Casimir bounds for a Heisenberg magnet on an infinite decorated chain of five sites per cell

Site i has spin sᵢ and spin vector Sᵢ (ħ = 1). H is the sum of h over all shifts of the site numbers by multiples of 5. Enclose the ground-state energy per cell, e₀, for
  (a) h = 2S₁·S₂ + S₁·S₃ + S₁·S₅ + S₂·S₄ + S₄·S₅ + S₄·S₈ + 2S₅·S₆ + S₅·S₇, with spin 1 on sites 1, 3, 4 and 5; 1/2 on site 2
  (b) h = 2S₁·S₂ + 3S₁·S₃ + 3S₁·S₅ + 2S₂·S₄ + S₄·S₅ + 2S₄·S₈ + 2S₅·S₆ + S₅·S₇, with spin 3/2 on site 1; 2 on sites 2 and 4; 1 on sites 3 and 5

Bounds are rounded outwards (lower ones down, upper ones up). Percentages come from the rounded numbers as printed.

(a) Giving each term its own lowest eigenvalue, e₀ ≥ −16. Larger blocks can do better, and the addition of angular momenta solves some of them. Translates of a term count as the same term.

If the spins of two groups of sites add up to p ≥ q, the scalar product of their spin vectors is at least −q(p + 1). Allowing stars (a site with some of its neighbours), write h as the sum of the left sides in
  (1/2)S₈·S₄ ≥ −(1/2)·1·2 = −1
  (1/2)S₆·(S₅ + S₇) ≥ −(1/2)·1·(5/2) = −5/4
  (1/2)S₆·(S₅ + S₇ + S₈) ≥ −(1/2)·1·(7/2) = −7/4
  (1/2)S₆·(S₅ + S₇ + S₈ + S₁₀) ≥ −(1/2)·1·(9/2) = −9/4
  (1/2)S₇·(S₅ + S₆ + S₉) ≥ −(1/2)·(1/2)·4 = −1
  (1/2)S₄·(S₂ + S₅ + S₈) ≥ −7/4
  (1/2)S₅·(S₁ + S₄ + S₆ + S₇) ≥ −9/4
The shared terms add up: 1/2 + 1/2 = 1 for S₄·S₈, S₁·S₃, S₁·S₅, S₅·S₇, S₂·S₄, S₄·S₅; 1/2 + 1/2 + 1/2 + 1/2 = 2 for S₅·S₆, S₁·S₂. So e₀ ≥ −45/4 = −11.25.

Over all pairs of a group with total spin S, Σ Sᵢ·Sⱼ = [S(S+1) − Σ sᵢ(sᵢ+1)]/2. Allowing fully connected groups, write h as the sum of the left sides in
  S₆·(S₅ + S₇ + S₈ + S₁₀) ≥ −1·(9/2) = −9/2
  S₄·(S₂ + S₅ + S₈) ≥ −1·(7/2) = −7/2
  S₅·S₆ + S₅·S₇ + S₆·S₇ ≥ (3/4 − 2·2 − 3/4)/2 = −2
Here 1 + 1 = 2 for S₅·S₆, S₁·S₂. So e₀ ≥ −10. Allowing bipartite blocks (two groups with every bond between them) gains nothing.

For an upper bound, take the state, repeated every five sites, with
  S₅ + S₇ + S₈ (spin 5/2) and S₄ + S₆ (spin 2) coupled to spin 1/2 up, with scalar product −7 and ⟨S₄ᶻ⟩ = ⟨S₆ᶻ⟩ = −1/3, ⟨S₅ᶻ⟩ = ⟨S₈ᶻ⟩ = 7/15, ⟨S₇ᶻ⟩ = 7/30
In a group of sites at its largest spin p, Sᵢ acts as sᵢ/p times the group's spin, and an inner bond gives sᵢsⱼ. The moments follow from a rule: if spins p and q are coupled to total spin S with Sᶻ = S, the first has the mean z component [S(S+1) + p(p+1) − q(q+1)]/(2S + 2). A bond between separate factors of the state gives ⟨Sᵢᶻ⟩⟨Sⱼᶻ⟩. This gives ⟨h⟩ = 2·(−7/10) − 7/5 + (−1/3)·(7/15) + (7/30)·(−1/3) − 7/5 − 7/5 + 2·(−7/5) + 1/2 = −122/15 ≤ −8.1333.

Hence −10 ≤ e₀ ≤ −8.1333, a gap of 23% of the trial energy's depth below the spectrum's mean (at 0).

(b) Term by term, e₀ ≥ −53.

Allowing stars, write h as the sum of the left sides in
  (1/2)S₁·(S₃ + S₅) ≥ −(1/2)·(3/2)·3 = −9/4
  2S₆·(S₅ + S₇ + S₈ + S₁₀) ≥ −2·(3/2)·6 = −18
  (1/2)S₇·(S₅ + S₉) ≥ −(1/2)·2·4 = −4
  (1/2)S₈·(S₄ + S₆) ≥ −9/4
  (1/2)S₄·(S₂ + S₈) ≥ −4
  S₄·(S₂ + S₅ + S₈) ≥ −2·5 = −10
  (1/2)S₅·(S₁ + S₇) ≥ −9/4
Here 1/2 + 2 + 1/2 = 3 for S₁·S₃, S₁·S₅; 1/2 + 1/2 = 1 for S₅·S₇; 1/2 + 1/2 + 1 = 2 for S₂·S₄, S₄·S₈. So e₀ ≥ −171/4 = −42.75.

Allowing fully connected groups, write h as the sum of the left sides in
  2S₁·(S₃ + S₅) ≥ −2·(3/2)·3 = −9
  S₆·(S₅ + S₇ + S₈ + S₁₀) ≥ −(3/2)·6 = −9
  S₄·(S₂ + S₈) ≥ −2·4 = −8
  S₄·(S₂ + S₅ + S₈) ≥ −10
  S₅·S₆ + S₅·S₇ + S₆·S₇ ≥ (3/4 − 2 − 15/4 − 6)/2 = −11/2
Here 2 + 1 = 3 for S₁·S₃, S₁·S₅; 1 + 1 = 2 for S₅·S₆, S₁·S₂, S₂·S₄, S₄·S₈. So e₀ ≥ −83/2 = −41.5. Allowing bipartite blocks gains nothing.

For an upper bound, take the state, repeated every ten sites, with
  S₁ + S₄ (spin 7/2) and S₂ coupled to spin 3/2 down, with scalar product −9 and ⟨S₁ᶻ⟩ = −81/70, ⟨S₂ᶻ⟩ = 6/5, ⟨S₄ᶻ⟩ = −54/35
  S₅ + S₇ + S₈ + S₁₀ (spin 5) and S₆ coupled to spin 7/2 up, with scalar product −9 and ⟨S₅ᶻ⟩ = ⟨S₈ᶻ⟩ = ⟨S₁₀ᶻ⟩ = 14/15, ⟨S₆ᶻ⟩ = −7/6, ⟨S₇ᶻ⟩ = 28/15
  S₃ᶻ = 1, S₉ᶻ = −2
Two cells give e₀ ≤ [2·(−27/7) + 3·(−81/70) + 3·(−81/70)·(14/15) + 2·(−36/7) + (−54/35)·(14/15) + 2·(−54/35)·(14/15) + 2·(−9/5) + 2 + 2·(−18/5) + 3·(−9/5) + 3·(−9/5) + 2·(28/15)·(−2) + (−2)·(14/15) + 2·(−2) + 2·(14/15)·(−81/70) + (14/15)·(6/5)]/2 ≤ −31.5023.

Hence −41.5 ≤ e₀ ≤ −31.5023, a gap of 32% of the trial energy's depth below the spectrum's mean (at 0).